Weighted clusters for the spin-1/2 Heisenberg model in a field on the square-octagon lattice with centred squares, J = (1, 1, 1), h = 1.5

Spins 1/2 sit on the infinite square-octagon lattice with centred squares. Its 2D cell has five sites (A1 to A4, B), and A3(0,−1) is A3 shifted by (0,−1) cells. Each cell's ten bonds form three symmetry classes:
class 1, J₁ = 1: A1–A2, A1–A4, A2–A3, A3–A4 (making squares)
class 2, J₂ = 1: A1–A3(0,−1), A2–A4(1,0) (making dimers)
class 3, J₃ = 1: A1–B, A2–B, A3–B, A4–B (spokes, making four-arm stars)
H = Σ J Sᵢ·Sⱼ − h Σ Sᶻᵢ counts each bond once, with h = 1.5 and ħ = 1. Bound the ground-state energy per site, e.

Bounds are rounded outwards (lower ones down, upper ones up), and a tiny safety margin can shift even round values. Unless stated otherwise, gaps and percentages come from the printed numbers.

Let c₁, c₂, c₃ be the means of ⟨S·S⟩ over each class and m(A), m(B) those of ⟨Sᶻ⟩ over each letter's sites. Then e = 0.8 c₁ + 0.4 c₂ + 0.8 c₃ − 1.2 m(A) − 0.3 m(B). Let each bond take the field 0.375 |J| from an A site and 0.375 |J| from a B site. One bond splits by its total Sᶻ, with levels −0.75, 0.25, −0.125, 0.625. Term by term, e ≥ −2 × 0.75 = −1.5000.

Any state bounds e from above. These repeat a unit along the given cell vectors, perhaps with commuting or disjoint gates on top, so that interval arithmetic can evaluate them on the infinite lattice.
optimized unit | repeated by | e ≤
ten unentangled spins | (1,1) (1,−1) | −0.5166
ten spins with 20 commuting gates exp(−iθSᶻSᶻ), one a bond, in local axes | (1,1) (1,−1) | −0.6103
two 10-site clusters | (2,−2) (1,1) | −0.6049
two 10-site clusters joined by five 4-site gates | (2,−2) (1,1) | −0.6305

For Anderson's cluster bound, spread one cell's total couplings, 4 for c₁, 2 for c₂, 4 for c₃, −6 for m(A) and −1.5 for m(B), over the matching terms in a cluster, to make an operator W. Averaged over its symmetry copies, ⟨W⟩ = 5e in the ground state, so e ≥ λ/5 for its lowest eigenvalue λ. The weights can be tuned, and other terms added with weights that cancel over equivalent places, since neither changes that average. These are six of 50 clusters tried with tuned weights, each the best trade-off of bound and simplicity in its size range, except V, picked as a weaker contrast:
I, A1 with its four neighbours and one further site: A1, B, A3(0,−1), A3, A2, A4
II, A1 with its four neighbours and three further sites: A1, B, A3(0,−1), A3, A2, A4, A2(−1,0), A4(1,0)
III, B with its four neighbours and four further sites: B, A1, A2, A3, A4, A1(0,1), A2(−1,0), A3(0,−1), A4(1,0)
IV, A1 with its four neighbours and seven further sites: A1, B, A3(0,−1), A3, B(0,−1), A2, A4, A1(0,1), A2(0,−1), A4(0,−1), A2(−1,0), A4(1,0)
V, a class-1 square with four of its five neighbours and four further sites: A1, A2, A3, A4, A1(0,1), A2(−1,0), A3(0,−1), A4(1,0), B(1,0), B(−1,0), B(0,1), B(0,−1)
VI, a class-2 bond with its six neighbours and six further sites: A1, A3(0,−1), B, B(0,−1), A3, A1(0,−1), A2, A4, A2(0,−1), A4(0,−1), A2(−1,0), A4(1,0), A2(−1,−1), A4(1,−1)

The table has certified lower bounds on e, with the number of free weights in brackets. The gap is from a row's best bound to the best trial state's energy, relative to that energy's magnitude, 0.6305.
cluster | sites | bonds by class | equal weights | tuned weights | added pair terms | added three-site terms | gap | seconds
I | 6 | 4+1+4 | −0.8055 | −0.7068 (6) | −0.6944 (14) | −0.6908 (30) | 9.6% | 0.5
II | 8 | 4+3+4 | −0.8350 | −0.6801 (8) | −0.6730 (26) | −0.6711 (94) | 6.4% | 2
III | 9 | 4+4+4 | −0.8640 | −0.6711 (1) | none free | none free | 6.4% | 1
IV | 12 | 6+4+7 | −0.7982 | −0.6655 (15) | −0.6595 (59) | not run | 4.6% | 9
V | 12 | 4+4+4 | −1.0450 | −1.0243 (1) | none free | none free | 62% | 3
VI | 14 | 8+5+8 | −0.8035 | −0.6621 (7) | −0.6562 (27) | not run | 4.1% | 18
On VI, tuned weights close 82% of the gap from −0.8035 and added pair terms 3.4%. The 9 sites of III beat the 12 of V by 0.3532.

Number the sites of VI from 1 to 14. Each row's terms share its weight evenly.
for | terms | equal weight | mean in a ground state of that W | tuned weight
c₁ | 1–7, 1–8, 2–9, 2–10 | 2 | −0.442 | 3.01
c₁ | 5–7, 5–8, 6–9, 6–10 | 2 | −0.425 | 0.99
c₂ | 1–2 | 0.4 | −0.033 | 1.23
c₂ | 7–12, 8–11, 9–14, 10–13 | 1.6 | −0.294 | 0.77
c₃ | 1–3, 2–4 | 1 | 0.188 | 1.31
c₃ | 3–5, 4–6 | 1 | 0.210 | 0.75
c₃ | 3–7, 3–8, 4–9, 4–10 | 2 | −0.232 | 1.94
m(A) | 1, 2 | −1 | 0.254 | −2.54
m(A) | 5, 6 | −1 | 0.303 | −0.7
m(A) | 7, 8, 9, 10 | −2 | −0.226 | −2.52
m(A) | 11, 12, 13, 14 | −2 | 0.463 | −0.24
m(B) | 3, 4 | −1.5 | 0.469 | −1.5
Equal weights let m(A) be −0.226 on site 7 but 0.463 on the equivalent site 11. Tuning gives these two terms the weights −0.63 and −0.060, and both means become 0.095 in a mixture of the tuned W's lowest states. For total Sᶻ = 0, 1, 2, 3, 4, W's lowest levels are −3.2637, −3.3009, −3.3103, −3.3008, −3.2020, and no other sector goes below the least of them. With these rounded weights, interval Cholesky factorization proves W ≥ −3.3104, so e ≥ −0.6621.

That optimum still tells apart operators that the lattice makes equivalent. Added terms equalize the sets (a), (b) and (c) in turn, each the best of up to four tried, using five of the 20 further free weights.
set | added terms | mean just before its turn | weight
(a) | SˣSˣ + SʸSʸ on 1–9, 1–10, 2–7, 2–8 | 0.127 | −0.05
(a) | SˣSˣ + SʸSʸ on 1–11, 1–12, 2–13, 2–14 | 0.140 | −0.47
(a) | SˣSˣ + SʸSʸ on 5–11, 5–12, 6–13, 6–14 | 0.196 | 0.52
(b) | Sᶻ₁Sᶻ₉, Sᶻ₁Sᶻ₁₀, Sᶻ₂Sᶻ₈, Sᶻ₂Sᶻ₇ | 0.044 | 0.16
(b) | Sᶻ₁Sᶻ₁₁, Sᶻ₁Sᶻ₁₂, Sᶻ₂Sᶻ₁₄, Sᶻ₂Sᶻ₁₃ | 0.044 | −0.4
(b) | Sᶻ₅Sᶻ₁₂, Sᶻ₆Sᶻ₁₃, Sᶻ₆Sᶻ₁₄, Sᶻ₅Sᶻ₁₁ | 0.069 | 0.24
(c) | SˣSˣ + SʸSʸ on 1–6, 2–5 | −0.133 | 0.21
(c) | SˣSˣ + SʸSʸ on 7–11, 8–12, 9–13, 10–14 | −0.158 | −0.21
The twelve earlier weights are now 3, 1, 1.21, 0.79, 1.48, 0.58, 1.94, −2.58, −0.65, −2.54, −0.23, −1.5. With this rounding, W ≥ −3.2880, so e ≥ −0.6576, a gain of 0.0045. With unrounded weights, the three steps bring 71%, 17% and 12% of the gain. The table's −0.6562 comes from a separate certificate, with all 27 free weights tuned to seven decimals.

The best lower bound is the table's entry for VI with added pair terms, whose certificate isn't printed. So −0.6562 ≤ e ≤ −0.6305, which is 0.1139 to 0.1396 below the unentangled state's −0.5166. Diagonalizing 10 sites with periods (1,1) (1,−1) gives an uncertified −0.6550.
uncertified mean | optimum of cluster VI | best trial state | difference × coefficient in e
c₁ | −0.3160 | −0.3053 | 0.0086
c₂ | −0.3761 | −0.3279 | 0.0193
c₃ | −0.0145 | −0.0064 | 0.0065
m(A) | 0.0947 | 0.1013 | −0.0079
m(B) | 0.4257 | 0.4281 | −0.0007
The last column adds up to 0.0258, which differs from cluster VI's gap of 0.0257 owing to rounding.

Retuning cluster IV, without added terms, at other values of h gives these bounds, beside some of its uncertified means:
h | e ≥ | m(A) | m(B)
0 | −0.5192 | 0.00 | 0.00
0.5 | −0.5475 | 0.03 | 0.32
1 | −0.5966 | 0.05 | 0.37
2 | −0.7610 | 0.16 | 0.47
2.5 | −0.8883 | 0.24 | 0.49
3.5 | −1.2501 | 0.45 | 0.50
Used as a trial state at another h, the original ground state has energy e + (−0.8 m(A) − 0.2 m(B))(h − 1.5), which can't be below that row's bound. Since e ≤ −0.6305, h = 2.5 gives 0.8 m(A) + 0.2 m(B) ≤ (−0.8883 + 0.6305)/(−1) ≤ 0.258 and h = 0.5 gives 0.8 m(A) + 0.2 m(B) ≥ (−0.5475 + 0.6305)/1 ≥ 0.083.